A particle in a polyomino of 22 squares

· · · · A B ·
· · · · C D ·
E · F G H I ·
J K L M N O ·
P Q R · S T U
· · V · · · ·

A to V are unit squares. Bound the lowest eigenvalue λ of the continuum −∇² in the lettered region, with ψ = 0 on its walls. Which shared edges matter most to the lower bound?

Bounds are rounded outwards (lower ones down, upper ones up). Gaps and losses come from the printed bounds.

Enlarging the region lowers λ, so the enclosing 7×6 box gives λ ≥ π²(1/49 + 1/36) ≥ 0.4755. Rounding it into a disc of the same area 22 also lowers it (Faber–Krahn), so λ ≥ 2.4048²π/22 ≥ 0.8258. Along a wall-to-wall chord of length ℓ, the kinetic energy is at least π²/ℓ² per unit probability. Summed over the axis-parallel chords through a point, 1/ℓ² is 1/36 + 1/25 = 61/900 in N and O; 1/36 + 1/16 = 13/144 in L; 1/25 + 1/16 = 41/400 in H and I; 1/16 + 1/16 = 1/8 in F; 1/36 + 1/9 = 5/36 in J; 1/25 + 1/9 = 34/225 in S and T; and no less in A, B, C, D, E, G, K, M, P, Q, R, U and V. So λ ≥ 61π²/900 ≥ 0.6689.

The inscribed 2×5 rectangle ABCDHINOST gives λ ≤ 29π²/100 ≤ 2.863. A better trial state mixes the normalized ground states of three rectangles, each extended by zero: u₁ on ABCDHINOST (2×5, level 2.863), u₂ on FGHILMNO (4×2, level 3.085) and u₃ on JKLPQR (3×2, level 3.565). Where they overlap, (∫uᵢuⱼ, ∫∇uᵢ·∇uⱼ) is (0.442, 0.448) for u₁u₂; (0.0231, −0.167) for u₂u₃. These are rounded to the safe side, and ψ = 10u₁ + 9u₂ + 2u₃ has ∫ψ² ≥ 265.3916 and ∫|∇ψ|² ≤ 625.073, so λ ≤ 2.356.

Hersch's method gives each shared edge its own number p, and adds p∫ψ² over that edge to the energy on one side and −p∫ψ² on the other, which changes nothing in total. Each square then separates into intervals with these Robin coefficients at their ends (∞ at walls), and λ is at least the lowest square's level. The table gives each interval's two coefficients and its ground state, with rounded constants and coordinates measured within the square, and adds up the exact levels, each rounded down.

square | x ends: ground state | y ends: ground state | level ≥
A | (∞, 0): sin(πx/2) | (−1.2, ∞): sinh(0.790(1−y)) | 2.467 − 0.625 = 1.842
B | (0, ∞): cos(πx/2) | (−1.2, ∞): sinh(0.790(1−y)) | 2.467 − 0.625 = 1.842
C | (∞, 0.3): sin(1.74x) | (−1.1, 1.2): sinh(1.09(1−y) + 1.5) | 3.032 − 1.184 = 1.848
D | (−0.3, ∞): sin(1.35(1−x)) | (−0.5, 1.2): sin(0.285(1−y) + 0.23) | 1.829 + 0.080 = 1.909
E | (∞, ∞): sin(πx) | (−2.8, ∞): sinh(2.78(1−y)) | 9.869 − 7.720 = 2.149
F | (∞, −0.7): sin(0.921x) | (−0.6, ∞): sin(1.05(1−y)) | 0.847 + 1.108 = 1.955
G | (0.7, −0.7): exp(0.7x) | (0, ∞): cos(πy/2) | −0.490 + 2.467 = 1.977
H | (0.7, 0.5): cos(1.04x − 0.59) | (0, 1.1): cos(0.890y) | 1.082 + 0.792 = 1.874
I | (−0.5, ∞): sin(1.17(1−x)) | (0.1, 0.5): cos(0.734y − 0.14) | 1.358 + 0.538 = 1.896
J | (∞, −0.8): sin(0.759x) | (0, 2.8): cos(1.17y) | 0.576 + 1.377 = 1.953
K | (0.8, −1): cosh(1.03x + 1.0) | (0.3, ∞): sin(1.74(1−y)) | −1.067 + 3.032 = 1.965
L | (1, −0.3): sin(0.568x + 0.52) | (1.3, 0.6): cos(1.25y − 0.80) | 0.322 + 1.566 = 1.888
M | (0.3, −0.6): cosh(0.729x + 0.44) | (∞, 0): sin(πy/2) | −0.532 + 2.467 = 1.935
N | (0.6, 0.4): cos(0.956x − 0.56) | (1.4, 0): cos(0.967(1−y)) | 0.914 + 0.934 = 1.848
O | (−0.4, ∞): sin(1.26(1−x)) | (0.5, −0.1): cos(0.555y − 0.73) | 1.598 + 0.308 = 1.906
P | (∞, −1.1): sinh(0.553x) | (∞, 0): sin(πy/2) | −0.307 + 2.467 = 2.160
Q | (1.1, −0.5): sin(0.204x + 0.18) | (∞, −0.3): sin(1.35y) | 0.041 + 1.829 = 1.870
R | (0.5, ∞): sin(1.84(1−x)) | (2.8, −1.3): sinh(1.21y + 0.46) | 3.373 − 1.469 = 1.904
S | (∞, 0.4): sin(1.79x) | (∞, −1.4): sinh(1.14y) | 3.206 − 1.301 = 1.905
T | (−0.4, 2.8): sin(0.834(1−x) + 0.29) | (∞, −0.5): sin(1.17y) | 0.695 + 1.358 = 2.053
U | (−2.8, ∞): sinh(2.78(1−x)) | (∞, ∞): sin(πy) | −7.720 + 9.869 = 2.149
V | (∞, ∞): sin(πx) | (∞, −2.8): sinh(2.78y) | 9.869 − 7.720 = 2.149

Hence λ ≥ 1.842, set by A and B. Subdividing tightens this. Each row below uses the optimal p on its grid for the lower bound, and Rayleigh–Ritz with piecewise biquadratic functions for the upper one. Graded parts grow as 1:3:5:… from both ends.

parts per side | numbers p | functions | lower | upper | gap/upper | time
1 | 29 | 59 | 1.897 | 2.100 | 9.7% | 9 ms
2 equal | 146 | 293 | 1.978 | 2.079 | 4.9% | 30 ms
4 equal | 644 | 1289 | 2.025 | 2.071 | 2.2% | 70 ms
8 equal | 2696 | 5393 | 2.048 | 2.068 | 0.97% | 0.3 s
8 graded | 2696 | 5393 | 2.055 | 2.067 | 0.58% | 0.3 s
16 graded | 11024 | 22049 | 2.0628 | 2.0659 | 0.15% | 2.1 s

The certificate's 1.842 closes 82% of the gap between Faber–Krahn's 0.8258 and the upper bound 2.0659.

The undivided squares give 1.897 with optimal p. Here one edge at a time is held at p = 0, a plain Neumann cut, and the others are re-optimized.

edge | size of its best p | λ ≥ | loss
N–S | 1.41 | 1.686 | 0.211
C–H | 1.09 | 1.714 | 0.183
G–H | 0.71 | 1.766 | 0.131
M–N | 0.67 | 1.790 | 0.107
H–I | 0.47 | 1.832 | 0.065
N–O | 0.44 | 1.842 | 0.055
L–R | 1.32 | 1.845 | 0.052
T–U | 2.84 | 1.862 | 0.035
K–L | 1.02 | 1.870 | 0.027
F–G | 0.75 | 1.871 | 0.026
B–D | 1.22 | 1.874 | 0.023
O–T | 0.55 | 1.877 | 0.020
F–L | 0.57 | 1.878 | 0.019
A–C | 1.14 | 1.879 | 0.018

No other edge costs more than the last row. The largest p, 2.84 at E–J (tied with two others), isn't the most needed: its two squares hold <0.1% of the best trial state, and those of N–S hold 24%.